Intermediate Hamiltonians for an algebraic well

In the continuum in three dimensions, H = −∇² + V(r) (ħ = 1, mass ½), with V(r) = −25/(1 + r)⁴. Bound the lowest level E with ℓ = 0, by splitting off a solvable Coulomb Hamiltonian H₀ and projecting the rest on N functions. Errors, in brackets, are relative to the binding energy.

Bounds are rounded outwards (lower ones down, upper ones up), and the Sturmians' κ and Z in the safe direction. Errors come from the printed numbers.

Write H = H₀ + W with W > 0. By Cauchy–Schwarz, W ≥ Σ|i⟩(B⁻¹)ᵢⱼ⟨j| for any N functions, where Bᵢⱼ = ⟨i|1/W|j⟩. Bazley takes H₀'s lowest eigenstates, so the levels are bounded below by those of an N×N matrix, but capped at the first level of H₀ that is left out. Ritz's upper bound uses ⟨i|W|j⟩ in place of B⁻¹. Integrals and eigenvalues are enclosed in interval arithmetic, and errors are measured from the middle of a validated node count's interval. The tables give that matrix's lowest eigenvalue, the cap, and the resulting bounds.

For ℓ = 0, −0.81136 < E < −0.81135. The base potential −2.7/r leaves W = 2.7/r − 25/(1 + r)⁴. H₀'s levels begin −1.8225, −0.455625 and −0.2025, and its first two reduced radial functions are r e^(−27r/20) and (1 − 27r/40)r e^(−27r/40). In the first, ⟨1/W⟩ ≈ 1.344893, whose inverse 0.743554 replaces ⟨W⟩ ≈ 1.02408. For N = 2, with normalized functions, B ≈ [[1.344893, 0.08171251], [0.08171251, 1.814274]] and B⁻¹ ≈ [[0.745594, −0.0335806], [−0.0335806, 0.552697]].
N | matrix's lowest | cap | lower | Ritz
1 | −1.0789 | −0.455625 | −1.079 (33%) | −0.798 (1.6%)
2 | −1.0779 | −0.2025 | −1.078 (33%) | −0.799 (1.5%)
3 | −1.0774 | −729/6400 | −1.078 (33%) | −0.799 (1.5%)
4 | −1.0771 | −0.0729 | −1.078 (33%) | −0.799 (1.5%)
6 | −1.0769 | −729/19600 | −1.077 (33%) | −0.799 (1.5%)

The deeper base −3/r, tuned for N = 6, has the levels −9/4, −9/16 and −1/4. In its lowest state, ⟨1/W⟩ ≈ 0.772004, whose inverse 1.29533 replaces ⟨W⟩ ≈ 1.47883. For N = 2, with normalized functions, B ≈ [[0.7720039, −0.04452958], [−0.04452958, 1.442426]] and B⁻¹ ≈ [[1.29764, 0.0400599], [0.0400599, 0.694513]].
N | matrix's lowest | cap | lower | Ritz
1 | −0.9547 | −9/16 | −0.955 (18%) | −0.771 (5.0%)
2 | −0.9538 | −1/4 | −0.954 (18%) | −0.783 (3.5%)
3 | −0.9537 | −9/64 | −0.954 (18%) | −0.784 (3.4%)
4 | −0.9537 | −0.09 | −0.954 (18%) | −0.784 (3.4%)
6 | −0.9536 | −9/196 | −0.954 (18%) | −0.785 (3.2%)

Bound Coulomb states are not complete, but the Sturmians Sₙ, which are r e^(−κr) times Laguerre polynomials orthonormal in the weight 1/r, are. With a base −Z/r, they make H₀ + κ² diagonal, with entries 2κ(n + 1) − Z for n = 0, 1, …. Projecting W on Sₙ/r then proves E ≥ −κ² if that diagonal plus B⁻¹ is positive, and no omitted entry is negative. Any Z ≥ 2.7 keeps W positive, and Z is taken about as large as the omitted entries allow. The Ritz column uses its own κ, at which −κ² is its result. For N = 1, κ = 0.956 and Z = 3.7 give the entries −1.788 and 0.124, and B⁻¹ ≈ 1.78913 lifts the first to 0.0011. For N = 2, κ = 0.917 and Z = 5.4 give the entries −3.566, −1.732 and 0.102. Then B ≈ [[0.2743641, 0.04514306], [0.04514306, 0.2406965]], and the sum [[0.194849, −0.705354], [−0.705354, 2.55490]] has determinant 0.00030.
N | κ | Z | lower | Sturmian Ritz | time
1 | 0.956 | 3.7 | −0.914 (13%) | −0.366 (55%) | 0.1 s
2 | 0.917 | 5.4 | −0.841 (3.7%) | −0.760 (6.3%) | 0.3 s
3 | 0.9092 | 7.2 | −0.827 (1.9%) | −0.798 (1.6%) | 0.6 s
4 | 0.9057 | 9 | −0.8203 (1.1%) | −0.800 (1.4%) | 0.7 s
6 | 0.9023 | 12.6 | −0.8142 (0.35%) | −0.8026 (1.1%) | 1.3 s
From below, one Sturmian beats the best result with six bound states.